A sum of squares for a multi-spin Ising model in a transverse field on a square antiprism

Each site has a spin ½ with Pauli matrices X, Y, Z, and a string is a product of these. Enclose the lowest eigenvalue E₀ of
  (a) H = −2Z₁Z₂Z₃ − 2Z₁Z₂Z₈ − Z₁Z₃Z₅Z₇ − 2Z₁Z₇Z₈ − 2Z₂Z₃Z₄ − Z₂Z₄Z₆Z₈ − 2Z₃Z₄Z₅ − 2Z₄Z₅Z₆ − 2Z₆Z₇Z₈ − 2Z₅Z₆Z₇ − 2X₁ − 2X₂ − 3X₃ − 3X₄ − 2X₅ − 2X₆ − 3X₇ − 3X₈
  (b) H = −3Z₁Z₂Z₃ − 3Z₁Z₂Z₈ − 3Z₁Z₃Z₅Z₇ − 3Z₁Z₇Z₈ − 3Z₂Z₃Z₄ − 3Z₂Z₄Z₆Z₈ − 3Z₃Z₄Z₅ − 3Z₄Z₅Z₆ − 3Z₆Z₇Z₈ − 3Z₅Z₆Z₇ − 5X₁ − 5X₂ − 5X₃ − 5X₄ − 5X₅ − 5X₆ − 5X₇ − 5X₈

Bounds are rounded outwards (lower ones down, upper ones up). Unless stated otherwise, percentages come from the rounded numbers as printed.

(a) Giving each term its own lowest eigenvalue, E₀ ≥ −38. The aim is to write the energy as a constant plus squares A†A, whose means cannot be negative. H is unchanged by the site permutations (1 2)(3 8)(4 7)(5 6) and (1 5)(2 6)(3 7)(4 8). Average the ground state over the group that these generate, and write ≃ between operators that then have equal means. Then H ≃ −8Z₁Z₂Z₃ − 2Z₁Z₃Z₅Z₇ − 8Z₁Z₇Z₈ − 8X₁ − 12X₃. In A†A, two strings with real coefficients leave a cross term only if they commute, and a relative factor i reverses that. Take
  A₁ = 8 − 2Z₁Z₇Z₈ − 3Z₅Z₆Z₇ − 6X₇ − iZ₆Y₇Z₈ + iZ₁Z₂Y₈
    A₁†A₁ = 115 − 32Z₁Z₇Z₈ − 48Z₅Z₆Z₇ − 96X₇ + 12Z₁Z₅Z₆Z₈ + 4Z₁Z₆X₇ − 4Z₂Z₇X₈ + 6Z₅X₇Z₈ − 12Z₆Z₇Z₈ ≃ 115 − 44Z₁Z₇Z₈ − 48Z₁Z₂Z₃ − 96X₃ + 12Z₁Z₂Z₄Z₅ + 4Z₁Z₆X₇ + 2Z₁X₃Z₄
  A₂ = 12 − 4Z₁Z₂Z₃ − 3Z₁Z₃Z₅Z₇ − 4Z₁Z₇Z₈ − 8X₁ + 2iZ₆Z₇Y₈
    A₂†A₂ = 253 − 96Z₁Z₂Z₃ − 72Z₁Z₃Z₅Z₇ − 96Z₁Z₇Z₈ − 192X₁ + 24Z₂Z₅Z₇ + 32Z₂Z₃Z₇Z₈ + 24Z₃Z₅Z₈ − 16Z₁Z₆X₈ ≃ 253 − 96Z₁Z₂Z₃ − 72Z₁Z₃Z₅Z₇ − 96Z₁Z₇Z₈ − 192X₁ + 24Z₁Z₃Z₆ + 32Z₁Z₃Z₄Z₈ + 24Z₁Z₄Z₇ − 16Z₁Z₆X₇
  A₃ = 3Z₈ − 2iY₈ − Z₂Z₅ − Z₃Z₆
    A₃†A₃ = 15 − 12X₈ − 6Z₂Z₅Z₈ − 6Z₃Z₆Z₈ + 2Z₂Z₃Z₅Z₆ ≃ 15 − 12X₃ − 6Z₁Z₃Z₆ − 6Z₁Z₄Z₇ + 2Z₁Z₂Z₄Z₅
  A₄ = 8Z₁Z₂Z₃ − 2Z₁Z₇Z₈ − 3Z₃Z₄Z₅ − 6iZ₁Y₂Z₃
    A₄†A₄ = 113 − 32Z₂Z₃Z₇Z₈ − 48Z₁Z₂Z₄Z₅ − 96X₂ + 12Z₁Z₃Z₄Z₅Z₇Z₈ ≃ 113 − 32Z₁Z₃Z₄Z₈ − 48Z₁Z₂Z₄Z₅ − 96X₁ + 12Z₁Z₃Z₄Z₅Z₇Z₈
Let W = 4A₁†A₁ + A₂†A₂ + 4A₃†A₃ + A₄†A₄, and compare it with the energy term by term:
operator | coefficient in W | in 36H
Z₁Z₂Z₃ | 4·(−48) − 96 = −288 | −288
Z₁Z₃Z₅Z₇ | −72 | −72
Z₁Z₇Z₈ | 4·(−44) − 96 = −272 | −288
X₁ | −192 − 96 = −288 | −288
X₃ | 4·(−96) + 4·(−12) = −432 | −432
Z₁Z₂Z₄Z₅ | 4·12 + 4·2 − 48 = 8 | 0
Z₁Z₆X₇ | 4·4 − 16 = 0 | 0
Z₁X₃Z₄ | 4·2 = 8 | 0
Z₁Z₃Z₆ | 24 + 4·(−6) = 0 | 0
Z₁Z₃Z₄Z₈ | 32 − 32 = 0 | 0
Z₁Z₄Z₇ | 24 + 4·(−6) = 0 | 0
Z₁Z₃Z₄Z₅Z₇Z₈ | 12 | 0
1 | 4·115 + 253 + 4·15 + 113 = 886 | 0
So 36H ≃ W − 886 − 16Z₁Z₇Z₈ − 8Z₁Z₂Z₄Z₅ − 8Z₁X₃Z₄ − 12Z₁Z₃Z₄Z₅Z₇Z₈. As ⟨W⟩ ≥ 0 and no string's mean exceeds 1 in size, E₀ ≥ (−886 − 16 − 8 − 8 − 12)/36 = −155/6 ≥ −25.8334.

For an upper bound, take these blocks side by side (unnormalized, with Z = 1 on ↑):
  7|↑↑↑⟩ + 2|↑↑↓⟩ + 2|↑↓↑⟩ + |↑↓↓⟩ + |↓↑↑⟩ + |↓↑↓⟩ + |↓↓↑⟩ on sites 1, 7 and 8, with ⟨X₁⟩ = 22/61, ⟨Z₁⟩ = 55/61, ⟨X₇⟩ = ⟨X₈⟩ = 34/61, ⟨Z₇⟩ = ⟨Z₈⟩ = 49/61, ⟨Z₁Z₇⟩ = ⟨Z₁Z₈⟩ = 47/61, ⟨Z₇Z₈⟩ = 41/61, ⟨Z₁Z₇Z₈⟩ = 43/61
  7|↑↑↑⟩ + 2|↑↑↓⟩ + 2|↑↓↑⟩ + |↑↓↓⟩ + |↓↑↑⟩ + |↓↑↓⟩ + |↓↓↑⟩ on sites 2, 3 and 4, with ⟨X₂⟩ = 22/61, ⟨Z₂⟩ = 55/61, ⟨X₃⟩ = ⟨X₄⟩ = 34/61, ⟨Z₃⟩ = ⟨Z₄⟩ = 49/61, ⟨Z₂Z₃⟩ = ⟨Z₂Z₄⟩ = 47/61, ⟨Z₃Z₄⟩ = 41/61, ⟨Z₂Z₃Z₄⟩ = 43/61
  5|↑↑⟩ + |↑↓⟩ + |↓↑⟩ on sites 5 and 6, with ⟨X₅⟩ = ⟨X₆⟩ = 10/27, ⟨Z₅⟩ = ⟨Z₆⟩ = 25/27, ⟨Z₅Z₆⟩ = 23/27
A term's mean is the product of its parts' means in the blocks. This gives ⟨H⟩ = −2·(55/61)·(47/61) − 2·(47/61)·(55/61) − (47/61)·(49/61)·(25/27) − 2·(43/61) − 2·(43/61) − (47/61)·(25/27)·(49/61) − 2·(41/61)·(25/27) − 2·(49/61)·(23/27) − 2·(25/27)·(41/61) − 2·(23/27)·(49/61) − 2·(22/61) − 2·(22/61) − 3·(34/61) − 3·(34/61) − 2·(10/27) − 2·(10/27) − 3·(34/61) − 3·(34/61) ≤ −21.5837.

Hence −25.8334 ≤ E₀ ≤ −21.5837, a gap of 20% of the trial energy's depth below the spectrum's mean (at 0). Numerically (uncertified) E₀ ≈ −22.7220, so the lower bound has 73% of the slack. Of the unrounded lower bound's slack in the ground state, in shares rounded to add up, the squares in turn hold 20%, 23%, 11%, 20%, and the leftover terms 26%.

(b) Term by term, E₀ ≥ −70. H is unchanged by the site permutations (1 2 3 4 5 6 7 8) and (1 3)(4 8)(5 7). Average the ground state over the group that these generate, and write ≃ between operators that then have equal means. Then H ≃ −24Z₁Z₂Z₃ − 6Z₁Z₃Z₅Z₇ − 40X₁. Take
  A₁ = 10 − 2Z₁Z₃Z₅Z₇ − 4Z₃Z₄Z₅ − 8X₃ − iZ₁Y₂Z₃ − iZ₁Z₂Y₃ + iY₁Z₇Z₈
    A₁†A₁ = 187 − 40Z₁Z₃Z₅Z₇ − 80Z₃Z₄Z₅ − 160X₃ + 16Z₁Z₄Z₇ + 4Z₂X₃Z₅Z₇ − 4X₁Z₃Z₅Z₈ + 8Z₁Z₂X₃Z₄Z₅ + 16Z₁Y₂Y₃ − 16Z₁Z₂Z₃ + 2X₂X₃ ≃ 187 − 40Z₁Z₃Z₅Z₇ − 96Z₁Z₂Z₃ − 160X₁ + 16Z₁Z₃Z₆ + 8Z₁Z₂X₃Z₄Z₅ + 16Y₁Y₂Z₃ + 2X₁X₂
  A₂ = 5 − 4Z₁Z₂Z₃ − 4X₁ + 2iZ₁Y₂Z₃ + iY₃Z₄Z₅
    A₂†A₂ = 62 − 40Z₁Z₂Z₃ − 40X₁ − 16X₂ − 8Z₁Z₂X₃Z₄Z₅ − 16Y₁Y₂Z₃ ≃ 62 − 40Z₁Z₂Z₃ − 56X₁ − 8Z₁Z₂X₃Z₄Z₅ − 16Y₁Y₂Z₃
  A₃ = 4Z₅ − 3iY₅ − Z₄Z₆ − 2Z₂Z₈
    A₃†A₃ = 30 − 24X₅ − 8Z₄Z₅Z₆ − 16Z₂Z₅Z₈ + 4Z₂Z₄Z₆Z₈ ≃ 30 − 24X₁ − 8Z₁Z₂Z₃ − 16Z₁Z₃Z₆ + 4Z₁Z₃Z₅Z₇
Let W = A₁†A₁ + A₂†A₂ + A₃†A₃:
operator | in W | in 6H
Z₁Z₂Z₃ | −96 − 40 − 8 = −144 | −144
Z₁Z₃Z₅Z₇ | −40 + 4 = −36 | −36
X₁ | −160 − 56 − 24 = −240 | −240
Z₁Z₃Z₆ | 16 − 16 = 0 | 0
Z₁Z₂X₃Z₄Z₅ | 8 − 8 = 0 | 0
Y₁Y₂Z₃ | 16 − 16 = 0 | 0
X₁X₂ | 2 | 0
1 | 187 + 62 + 30 = 279 | 0
So 6H ≃ W − 279 − 2X₁X₂. Thus E₀ ≥ (−279 − 2)/6 = −281/6 ≥ −46.8334.

For an upper bound, take these blocks side by side:
  5|↑↑↑⟩ + 4|↑↑↓⟩ + 4|↑↓↑⟩ + 5|↑↓↓⟩ + 4|↓↑↑⟩ + 5|↓↑↓⟩ + 5|↓↓↑⟩ + 4|↓↓↓⟩ on sites 1, 2 and 3, with ⟨X₁⟩ = ⟨X₂⟩ = ⟨X₃⟩ = 40/41, ⟨Z₁⟩ = ⟨Z₂⟩ = ⟨Z₃⟩ = ⟨Z₁Z₂⟩ = ⟨Z₁Z₃⟩ = ⟨Z₂Z₃⟩ = 0, ⟨Z₁Z₂Z₃⟩ = 9/41
  |↑↑⟩ + |↑↓⟩ + |↓↑⟩ + |↓↓⟩ on sites 4 and 5, with ⟨X₄⟩ = ⟨X₅⟩ = 1, ⟨Z₄⟩ = ⟨Z₅⟩ = ⟨Z₄Z₅⟩ = 0
  5|↑↑↑⟩ + 4|↑↑↓⟩ + 4|↑↓↑⟩ + 5|↑↓↓⟩ + 4|↓↑↑⟩ + 5|↓↑↓⟩ + 5|↓↓↑⟩ + 4|↓↓↓⟩ on sites 6, 7 and 8, with ⟨X₆⟩ = ⟨X₇⟩ = ⟨X₈⟩ = 40/41, ⟨Z₆⟩ = ⟨Z₇⟩ = ⟨Z₈⟩ = ⟨Z₆Z₇⟩ = ⟨Z₆Z₈⟩ = ⟨Z₇Z₈⟩ = 0, ⟨Z₆Z₇Z₈⟩ = 9/41
This gives ⟨H⟩ = −3·(9/41) − 3·(9/41) − 5·(40/41) − 5·(40/41) − 5·(40/41) − 5 − 5 − 5·(40/41) − 5·(40/41) − 5·(40/41) = −1664/41 ≤ −40.5853.

Hence −46.8334 ≤ E₀ ≤ −40.5853, a gap of 15% of the trial energy's depth below the spectrum's mean (at 0). Numerically E₀ ≈ −43.1145, so the lower bound has 60% of the slack. The squares hold 54%, 20%, 25%, and the leftover terms 1%.